Cluster expansion of a lattice gas on the square-octagon lattice: how to share the energy among clusters

The infinite square-octagon lattice consists of the integer points (x, y) with exactly one coordinate divisible by 3, with metric R² = x² + y². Each site has an occupation n = 0 or 1, and H = Σ V nᵢnⱼ + Σ W nᵢnⱼnₖ − Σ μ nᵢ, counting each pair once, with couplings labelled by symmetry class. W acts on every image of the triangle (1,0), (2,0), (0,1) (2 per site).

class | R² | example | pairs per site
1 | 1 | (1,0) to (2,0) | 1/2
2 | 2 | (1,0) to (0,1) | 1

Bound the ground-state energy per site, E₀, for (V₁, V₂, W, μ) = (5, 1, 2, 8), (−20, 21, 7, 57) and (8, 2, 1, 6).

With spatial averages θ = ⟨n⟩, P = ⟨nᵢnⱼ⟩ and T = ⟨nᵢnⱼnₖ⟩, the energy per site is E = (1/2)V₁P₁ + V₂P₂ + 2WT − μθ. If a cluster's energy ε averages to E over its symmetry images, then E₀ ≥ min ε. Equal shares divide each coefficient by the number of such terms in the cluster. Optimized shares, from a linear program, move weight between terms that are congruent under the lattice's symmetries. Consistent marginals also allow differences of congruent products that are not in H, which average to zero too. Every bound is checked exactly on all states. The clusters need not be nested, and a site's letter also stands for its value.

sites | cluster | terms in θ, P₁, P₂, T | states up to symmetry
4 | a (1,0), b (2,0), c (0,1), d (3,1) | 4, 1, 2, 2 | 10
6 | a (0,−1), b (−2,0), c (−1,0), d (1,0), e (2,0), f (0,1) | 6, 2, 4, 4 | 30
8 | a (1,0), b (2,0), c (0,1), d (3,1), e (0,2), f (3,2), g (1,3), k (2,3) | 8, 4, 4, 8 | 43
10 | a (0,−1), b (3,−1), c (−2,0), d (−1,0), e (1,0), f (2,0), g (4,0), k (5,0), l (0,1), m (3,1) | 10, 3, 8, 8 | 336
12 | a (0,−2), b (3,−2), c (0,−1), d (3,−1), e (−1,0), f (1,0), g (2,0), k (4,0), l (0,1), m (3,1), o (0,2), p (3,2) | 12, 5, 8, 12 | 1120

The 4-site cluster can be checked by hand. The table below lists its states up to symmetry, with their sums of the terms in θ, P₁, P₂, T, and their energies.
For (5, 1, 2, 8), equal shares for (θ, P₁, P₂, T) are (−2, 5/2, 1/2, 2), which gives ε₁ ≥ −11/2. Adding (4/3)(c + d) − (4/3)(a + b), which averages to 0, gives ε₁′ ≥ −25/6.
For (−20, 21, 7, 57), equal shares are (−57/4, −10, 21/2, 7), which gives ε₂ ≥ −77/2. Adding −(25/12)(c + d) + (25/12)(a + b), which averages to 0, gives ε₂′ ≥ −103/3.
For (8, 2, 1, 6), equal shares are (−3/2, 4, 1, 1), which gives ε₃ ≥ −7/2. Adding (1/2)(c + d) − (1/2)(a + b), which averages to 0, gives ε₃′ ≥ −3.

abcd | sums of its terms | 2ε₁ | 6ε₁′ | 4ε₂ | 6ε₂′ | 2ε₃ | ε₃′
0000 | 0, 0, 0, 0 | 0 | 0 | 0 | 0 | 0 | 0
0001 | 1, 0, 0, 0 | −4 | −4 | −57 | −98 | −3 | −1
0011 | 2, 0, 0, 0 | −8 | −8 | −114 | −196 | −6 | −2
0100 | 1, 0, 0, 0 | −4 | −20 | −57 | −73 | −3 | −2
0101 | 2, 0, 1, 0 | −7 | −21 | −72 | −108 | −4 | −2
0110 | 2, 0, 0, 0 | −8 | −24 | −114 | −171 | −6 | −3
0111 | 3, 0, 1, 0 | −11 | −25 | −129 | −206 | −7 | −3
1100 | 2, 1, 0, 0 | −3 | −25 | −154 | −206 | 2 | 0
1101 | 3, 1, 1, 1 | −2 | −14 | −141 | −199 | 3 | 1
1111 | 4, 1, 2, 2 | −1 | −3 | −128 | −192 | 4 | 2

For (5, 1, 2, 8), take vacancies only where 2x + 3y ≡ 0, 4 mod 6 (8-site cell). Its moments (θ, P₁, P₂, T) are (5/8, 1/4, 1/4, 0), so E₀ ≤ −33/8. The table gives a lowest state of each cluster under equal shares, and its lower bounds. Gaps, in brackets, are relative to the ordering energy (a uniformly random configuration’s energy minus this one’s), −21/8 + 33/8 = 3/2. An entry “same” repeats the bound to its left.

sites | lowest state | equal | optimized | marginals
4 | 0111 | −11/2 (92%) | −25/6 (2.8%) | same
6 | 110011 | −16/3 (81%) | −25/6 (2.8%) | same
8 | 01101101 | −33/8 | same | same
10 | 1110010111 | −107/20 (82%) | −25/6 (2.8%) | same
12 | 110011110011 | −29/6 (47%) | −25/6 (2.8%) | −33/8

So E₀ = −33/8. On 4 sites equal shares pick 0111, which, averaged over the cluster's symmetries, gives ⟨a⟩ = 1/2 but ⟨c⟩ = 1, although these are congruent. On 12 sites optimized shares still allow 011111001101 (2/3) and 110011110011 (1/3), which give ⟨cd⟩ = 2/3 but ⟨ab⟩ = 1/3.

For (−20, 21, 7, 57), take vacancies only where y ≡ 2 mod 3 (4-site cell). Its moments are (3/4, 1/2, 1/2, 1/4), so E₀ ≤ −135/4. Gaps, in brackets, are relative to the ordering energy, −24 + 135/4 = 39/4.

sites | lowest state | equal | optimized | marginals
4 | 1100 | −77/2 (49%) | −103/3 (6.0%) | same
6 | 011110 | −48 (146%) | −103/3 (6.0%) | same
8 | 01111011 | −135/4 | same | same
10 | 0011111100 | −221/5 (107%) | −103/3 (6.0%) | same
12 | 111100001111 | −46 (126%) | −103/3 (6.0%) | −135/4

So E₀ = −135/4. On 12 sites optimized shares still allow 011111001101 (2/3) and 110011110011 (1/3), which give ⟨acd⟩ = 1/3 but ⟨abc⟩ = 0.

For (8, 2, 1, 6), take particles only where 3x + y ≡ 0, 1, 5 mod 6 (8-site cell). Its moments are (1/2, 0, 0, 0), so E₀ ≤ −3. Gaps, in brackets, are relative to the ordering energy, −5/4 + 3 = 7/4. Consistent marginals gain nothing over optimized shares on these clusters.

sites | lowest state | equal | optimized
4 | 0111 | −7/2 (29%) | −3
6 | 110011 | −4 (57%) | −3
8 | 01100110 | −3 | same
10 | 1110010111 | −37/10 (40%) | −3
12 | 110010110011 | −7/2 (29%) | −3

So E₀ = −3.

The linear programs for the two largest clusters took 0.1 s on 10 sites and 0.4 s on 12 sites.